Choosing moments to bound the energy of a C₁₀H₁₀ dication with one heptagon in the Hubbard model

The neutral parent is C₁₀H₁₀, with the SMILES C=CC=C1C=CC=CC=C1. Its 10 carbons, numbered in that order, have one π orbital each, and the 10 bonds are 1–2–…–10 and 4–10. The Hamiltonian is H = −t Σ hᵢⱼ + U Σ nᵢ↑nᵢ↓, where hᵢⱼ = Σσ (c†ᵢσ cⱼσ + h.c.) hops along a bond. Here t = 1 and U = 4, so energies are in units of t.

E₀ is the lowest energy of this finite lattice model with eight π electrons. Which of nine families of constraints raise a lower bound on it most cheaply?

Bounds are rounded outwards (lower ones down, upper ones up), and in the table of candidates, shares between 1.5% and 2% are rounded down. Unless stated otherwise, gaps and percentages come from the printed numbers.

The Hückel levels are −2.138, −1.618, −1.247, −1.142, −0.145, 0.445, 0.618, 1.369, 1.802 and 2.057, so eight free electrons close a shell below a gap of 0.997, at a total of −12.29. With the interaction, the best determinant found, which breaks spin symmetry with |n↑ − n↓| up to 0.79, gives E₀ ≤ −6.315, and a Lanczos vector of spin 0 over 44,100 determinants gives E₀ ≤ −7.931. Their difference, 1.616, serves as the correlation energy.

A ground state makes the matrix ⟨A†B⟩ positive semidefinite for A, B in any list of operators, and has ⟨A†(Σnᵢ − 8)⟩ = 0, so the least ⟨H⟩ under these conditions is a lower bound. The first list has 1, cᵢσ, nᵢ, nᵢ↑nᵢ↓, cᵢ↑cᵢ↓, the spins Sᵢ and their adjoints. Averaging over spin rotations and the symmetry (5↔10, 6↔9, 7↔8) leaves 200 unknown moments, and the bound is −12.291, which up to rounding is no better than dropping the interaction. No state has the optimal moments found. They make atom 2 empty, single and double with probabilities p₀ = 0.021, p₁ = 0.979 and p₂ = 0.000, for which Cauchy–Schwarz limits √(⟨h₁₂⟩² + ⟨h₂₃⟩²) to √(8p₁)(√p₀ + √p₂) = 0.41, yet they have √(1.465² + 1.267²) = 1.94.

At atom 4 the equations of motion are
  [c₄↑, H] = −c₃↑ − c₅↑ − c₁₀↑ + 4n₄↓c₄↑,
  [n₄↓c₄↑, H] = 4n₄↓c₄↑ − (n₄↓c₃↑ − S⁻₄c₃↓ + c†₃↓c₄↑c₄↓) − (n₄↓c₅↑ − S⁻₄c₅↓ + c†₅↓c₄↑c₄↓) − (n₄↓c₁₀↑ − S⁻₄c₁₀↓ + c†₁₀↓c₄↑c₄↓).
They suggest some of these nine candidates, each taken together with adjoints, spin-rotated images and i ↔ j:
- Hubbard operators: nᵢ↓cᵢ↑ on the 10 atoms
- singlet pairs: cᵢ↑cⱼ↓ − cᵢ↓cⱼ↑ on the 10 bonds
- triplet pairs: cᵢ↑cⱼ↑ on the 10 bonds
- spin-dressed electrons: Sᶻᵢcⱼ↑ + S⁻ᵢcⱼ↓ on the 10 bonds
- charge-dressed electrons: nᵢcⱼ↑ on the 10 bonds
- spin twists: Sᵢ×Sⱼ on the 10 bonds
- spin-dressed Hubbard operators: Sᶻᵢ(nⱼ↓ − ½)cⱼ↑ + S⁻ᵢ(nⱼ↑ − ½)cⱼ↓ on the 10 bonds
- distant spin dressings: Sᶻᵢcₖ↑ + S⁻ᵢcₖ↓ on the 11 pairs i, k two bonds apart
- two-site density matrices: ρ ⪰ 0 on the 10 bonds

Each round tries every candidate left. The table gives the share of the remaining gap that it closes, and in brackets the moments that it adds. Of those that close at least 2% and a third of the round's largest share, the best per added moment is kept. A row ends when its family is kept. We stop after six rounds. Figures for sets whose bounds aren't printed use unrounded values.

candidate | round 1 | round 2 | round 3 | round 4 | round 5 | round 6
Hubbard operators | 77% (78) | 70% (58)
singlet pairs | 25% (85) | 23% (72) | 0% (72) | <0.1% (72) | 0% (72) | 0% (72)
triplet pairs | 0% (24) | 0% (24) | 0% (24) | 0% (24) | 0% (24) | 0% (24)
spin-dressed electrons | 0% (199) | 39% (179) | 49% (265)
charge-dressed electrons | 25% (199) | 15% (179) | 12% (265) | 16% (411) | 13% (564) | 17% (704)
spin twists | 0% (24) | 14% (24) | 1.8% (24) | 0% (24) | 0% (17) | 0.1% (17)
spin-dressed Hubbard operators | 0% (225) | 20% (205) | 11% (265) | 27% (379)
distant spin dressings | 0% (221) | 7% (221) | 20% (290) | 22% (457) | 37% (624)
two-site density matrices | 43% (20)

round | added | moments | largest block | seconds for the kept set | E₀ ≥ | gap/correlation energy
1 | two-site density matrices | 220 | 14 | 0.2 | −10.431 | 155%
2 | Hubbard operators | 278 | 14 | 0.2 | −8.677 | 46%
3 | spin-dressed electrons | 543 | 27 | 0.5 | −8.309 | 23%
4 | spin-dressed Hubbard operators | 922 | 40 | 1.2 | −8.206 | 17%
5 | distant spin dressings | 1546 | 53 | 4.4 | −8.105 | 11%
6 | charge-dressed electrons | 2250 | 66 | 12 | −8.075 | 8.9%

The spin-dressed electrons work together with the two-site density matrices: they raise the bound by under 0.001 in round 1, but by 0.968 in round 2. Once the Hubbard operators are in, the gain from singlet pairs falls from 0.573 to under 0.001. Leaving one family out of the final set multiplies its gap by 1.10 (two-site density matrices), 7.0 (Hubbard operators), 2.5 (spin-dressed electrons), 1.59 (spin-dressed Hubbard operators), 1.67 (distant spin dressings) and 1.21 (charge-dressed electrons).

Here are some uncertified moments of the optima found, beside the symmetry-averaged trial state's. Some spin correlations are left out.

moment | round 1 | round 2 | round 6 | trial state
⟨n₁⟩ | 0.592 | 0.851 | 0.791 | 0.780
⟨n₂⟩ | 0.755 | 0.815 | 0.819 | 0.819
⟨n₃⟩ | 0.774 | 0.770 | 0.709 | 0.682
⟨n₄⟩ | 0.869 | 0.771 | 0.814 | 0.825
⟨n₅⟩ | 0.812 | 0.811 | 0.802 | 0.802
⟨n₁↑n₁↓⟩ | 0.019 | 0.036 | 0.034 | 0.034
⟨n₂↑n₂↓⟩ | 0.059 | 0.071 | 0.074 | 0.076
⟨n₃↑n₃↓⟩ | 0.031 | 0.044 | 0.043 | 0.041
⟨n₄↑n₄↓⟩ | 0.031 | 0.057 | 0.082 | 0.090
⟨n₅↑n₅↓⟩ | 0.033 | 0.045 | 0.057 | 0.063
⟨h₁₂⟩ | 1.206 | 1.236 | 1.223 | 1.252
⟨h₂₃⟩ | 1.252 | 1.122 | 1.048 | 1.033
⟨h₃₄⟩ | 1.103 | 0.924 | 0.923 | 0.908
⟨h₄₅⟩ | 1.108 | 0.965 | 0.955 | 0.966
⟨h₅₆⟩ | 1.227 | 1.103 | 1.086 | 1.084
⟨S₁·S₂⟩ | – | – | −0.338 | −0.352
⟨S₂·S₃⟩ | – | – | −0.186 | −0.169
⟨S₃·S₄⟩ | – | – | −0.142 | −0.135
⟨S₄·S₅⟩ | – | – | −0.177 | −0.180

The mean occupations per one-electron orbital, each rounded on its own, are:

level | round 1 | round 2 | round 6 | trial state
−2.138 | 1.980 | 1.916 | 1.870 | 1.865
−1.618 | 1.974 | 1.845 | 1.826 | 1.829
−1.247 | 2.000 | 1.677 | 1.765 | 1.803
−1.142 | 1.928 | 1.598 | 1.709 | 1.764
−0.145 | 0.062 | 0.570 | 0.286 | 0.156
0.445 | 0.000 | 0.183 | 0.135 | 0.126
0.618 | 0.028 | 0.077 | 0.117 | 0.130
1.369 | 0.023 | 0.054 | 0.108 | 0.119
1.802 | 0.000 | 0.061 | 0.105 | 0.118
2.057 | 0.006 | 0.020 | 0.079 | 0.089

With the multipliers checked in interval arithmetic, the families kept give −8.075 ≤ E₀ ≤ −7.931. For other values of U, here is the bracket with the first list and Hubbard operators, and the share of it that one more family closes.

U | 1 | 2 | 8 | 16
E₀ ≤ | −10.809 | −9.616 | −6.253 | −5.118
E₀ ≥ | −10.916 | −9.989 | −7.998 | −7.342
singlet pairs | 0% | 0% | 0% | 0%
triplet pairs | 0% | 0% | 0% | 0%
spin-dressed electrons | 58% | 60% | 62% | 62%
charge-dressed electrons | 31% | 29% | 36% | 44%
spin twists | 0% | 0% | 0% | 0%
spin-dressed Hubbard operators | 9% | 13% | 29% | 40%
distant spin dressings | 34% | 33% | 33% | 29%
two-site density matrices | 2% | 7% | 45% | 62%